A moment hierarchy for spins 1 on a polyhedron of 24 triangles and 6 quadrilaterals

All 20 sites have spin s = 1. H = Σ J Sᵢ·Sⱼ over 48 bonds:
J = 1 on the path 1–2–…–20, 1–3, 1–7, 1–9, 2–9, 2–20, 3–5, 3–7, 3–15, 4–6, 4–7, 5–14, 6–8, 6–10, 6–12, 7–9, 8–10, 9–19, 11–13, 11–17, 11–18, 11–19, 12–14, 13–17, 14–16, 14–17, 15–20, 16–20, 17–20, 18–20
It has 3.5×10⁹ states and 12 site symmetries. Enclose its ground-state energy E₀.

Bounds are rounded outwards (lower ones down, upper ones up). Gaps and percentages come from the printed bounds.

Luttinger–Tisza. As a matrix, J + diag(μ) ⪰ 0 for μ = 1.46 on {1,4,8,13,16,18}, 2.84 on {2,5,10,12,15,19}, 4.09 on {3,6,9,11,14,20} and 3.28 on {7,17}. Then H + ½Σ μSᵢ² is a sum of squares, and E₀ ≥ −½Σ μ s(s+1) = −½(6×1.46×2 + 6×2.84×2 + 6×4.09×2 + 2×3.28×2) ≥ −56.900. With s² instead, unentangled states have ⟨H⟩ ≥ −28.450.

Or split H into solvable pieces and their symmetry images, and add up the minima. S(A) sums the spins on the sites A:
  0.5 S(2,15)·S(3,20) ≥ −0.5×2×(2 + 1) = −3 [6 images]
  0.25 S(1,2,3)² ≥ 0 [12 images]
  0.25 S(1,3,7)² ≥ 0 [12 images]
Pairs in several pieces get their full J: 2×0.5 = 1 on 1–2, 1–3, 1–7, 2–3, 2–20, 3–7 (and pairs equivalent by symmetry). Subtract the squares' s(s+1) terms, 18×2 = 36. So E₀ ≥ −6×3 − 36 = −54. Luttinger–Tisza's optimum would make 0.5 S(2,15)·S(3,20) ≈ −3.74, below its minimum.

From above, couple spins of sizes a and b to c (a ⊗ b → c), step by step. In a coupled state Sᵢ acts as gᵢS(A) (projection theorem), with g = 1 at first. Joining A to B adds the energy K times the product S(A)·S(B), where K = Σ J gᵢgⱼ over the bonds between them:
  Align S(1,4,8) to 3: g = 1/3.
  Align S(2,5,10,12,15,19) to 6: g = 1/6.
  Align S(3,6,9) to 3: g = 1/3.
  Align S(11,14,20) to 3: g = 1/3.
  Align S(13,16,18) to 3: g = 1/3.
  S(13,16,18) with S₁₇, 3 ⊗ 1 → 2: product (6 − 12 − 2)/2 = −4, K = 3×1×(1/3) = 1, energy −4; g scales by (12 − 4)/6 = 4/3 and −1/3.
  S(2,5,10,12,15,19) with S(13,16,17,18), 6 ⊗ 2 → 8: product (72 − 42 − 6)/2 = 12, K = 3×1×(1/6)×(4/9) = 2/9, energy 8/3; g scales by (42 + 12)/72 = 3/4 and 1/4.
  S(2,5,10,12,13,15…19) with S(11,14,20), 8 ⊗ 3 → 5: product (30 − 72 − 12)/2 = −27, K = 9×1×(1/8)×(1/3) + 6×1×(1/9)×(1/3) + 3×1×(−1/12)×(1/3) = 37/72, energy −13.875; g scales by (72 − 27)/30 = 3/2 and −1/2.
  S(2,5,10…20) with S₇, 5 ⊗ 1 → 6: product (42 − 30 − 2)/2 = 5, K = 0, energy 0; g scales by (30 + 5)/42 = 5/6 and 1/6.
  S(1,4,8) with S(2,5,7,10…20), 3 ⊗ 6 → 6: product (42 − 12 − 42)/2 = −6, K = 3×1×(5/32)×(1/3) + 3×1×(1/6)×(1/3) = 31/96, energy −1.9375; g scales by (12 − 6)/42 = 1/7 and 6/7.
  S(1,2,4,5,7,8,10…20) with S(3,6,9), 6 ⊗ 3 → 3: product (12 − 42 − 12)/2 = −21, K = 6×1×(1/21)×(1/3) + 9×1×(15/112)×(1/3) + 3×1×(1/7)×(1/3) = 215/336, energy −13.4375.
So E₀ ≤ −4 + 8/3 − 13.875 − 1.9375 − 13.4375 = −367/12, with S = 3.

Matrix-product states of spin 2 keeping 10, 30, 100 and 300 multiplets (28 s) certify E₀ ≤ −33.634, −34.812, −35.236 and −35.296. From below, minimize ⟨H⟩ over moments that obey ⟨O†O⟩ ≥ 0 for O in a growing span of operators, and two commutator conditions that any ground state meets. Quadratics are Sᵢ·Sⱼ, Sᵢ×Sⱼ and the symmetric traceless tensors SᵢᵃSⱼᵇ (also with i = j). Gaps are relative to the best trial energy, −35.296:
  the identity and the 20 spins, which is Luttinger–Tisza with the best μ (28 moments, <0.1 s): E₀ ≥ −56.873, gap 61%
  + quadratics on the 48 bonds (424 moments, 0.3 s): E₀ ≥ −37.940, gap 7.5%
  + quadratics on 126 pairs within distance 2 (1532 moments, 4 s): E₀ ≥ −36.526, gap 3.5%
  + quadratics on all 190 pairs (1757 moments, 10 s): E₀ ≥ −36.345, gap 3.0%
  + ⟨[H, Sᵢ·Sⱼ×Sₖ]⟩ = 0 (1757 moments, 9 s): E₀ ≥ −36.339, gap 3.0%
  + ⟨[O†, [H, O]]⟩ ≥ 0 (1757 moments, 26 s): E₀ ≥ −36.275, gap 2.8%
So −1.8138 ≤ E₀/20 ≤ −1.7648. Entanglement gains at least −28.45 + 35.296 = 6.846, and the enclosure's width, 0.979, is 14% of that.

The quadratics gain 20.528 in reaching −36.345. That bound falls to −38.326 (10% of the gain lost) without Sᵢ·Sⱼ, falls to −45.106 (43% of the gain lost) without Sᵢ×Sⱼ and barely changes without the tensors.

Uncertified mean ⟨Sᵢ·Sⱼ⟩ in the last relaxation (trial state in brackets), for 69 of the 190 pairs:
  distance 1: −0.583 (−0.327) on 6 pairs like 1–2, −0.415 (−0.486) on 12 pairs like 1–3, −0.923 (−0.877) on 6 pairs like 1–7, −0.969 (−1.001) on 12 pairs like 2–3, −1.224 (−1.197) on 6 pairs like 2–20, −0.548 (−0.508) on 6 pairs like 3–7
  distance 2: 0.877 (0.912) on 6 pairs like 1–4
  distance 3: 0.225 (0.096) on 12 pairs like 1–11
  distance 4: −0.781 (−0.719) on 3 pairs like 1–13
The pieces' gap of 53% arises as the trial state's unrounded correlations give 0.5 S(2,15)·S(3,20) ≈ −2.20 against −3, 0.25 S(1,2,3)² ≈ 0.59 against 0 and 0.25 S(1,3,7)² ≈ 0.56 against 0.

With ⟨H⟩ at most the trial energy, quadratics and commutators certify that in any ground state ⟨Sᵢ·Sⱼ⟩, averaged over the 6 pairs like 1–2, is in [−1.13, 0.299], which leaves its sign open. Likewise S(S+1) ≤ 24.2, so the total spin is at most 4.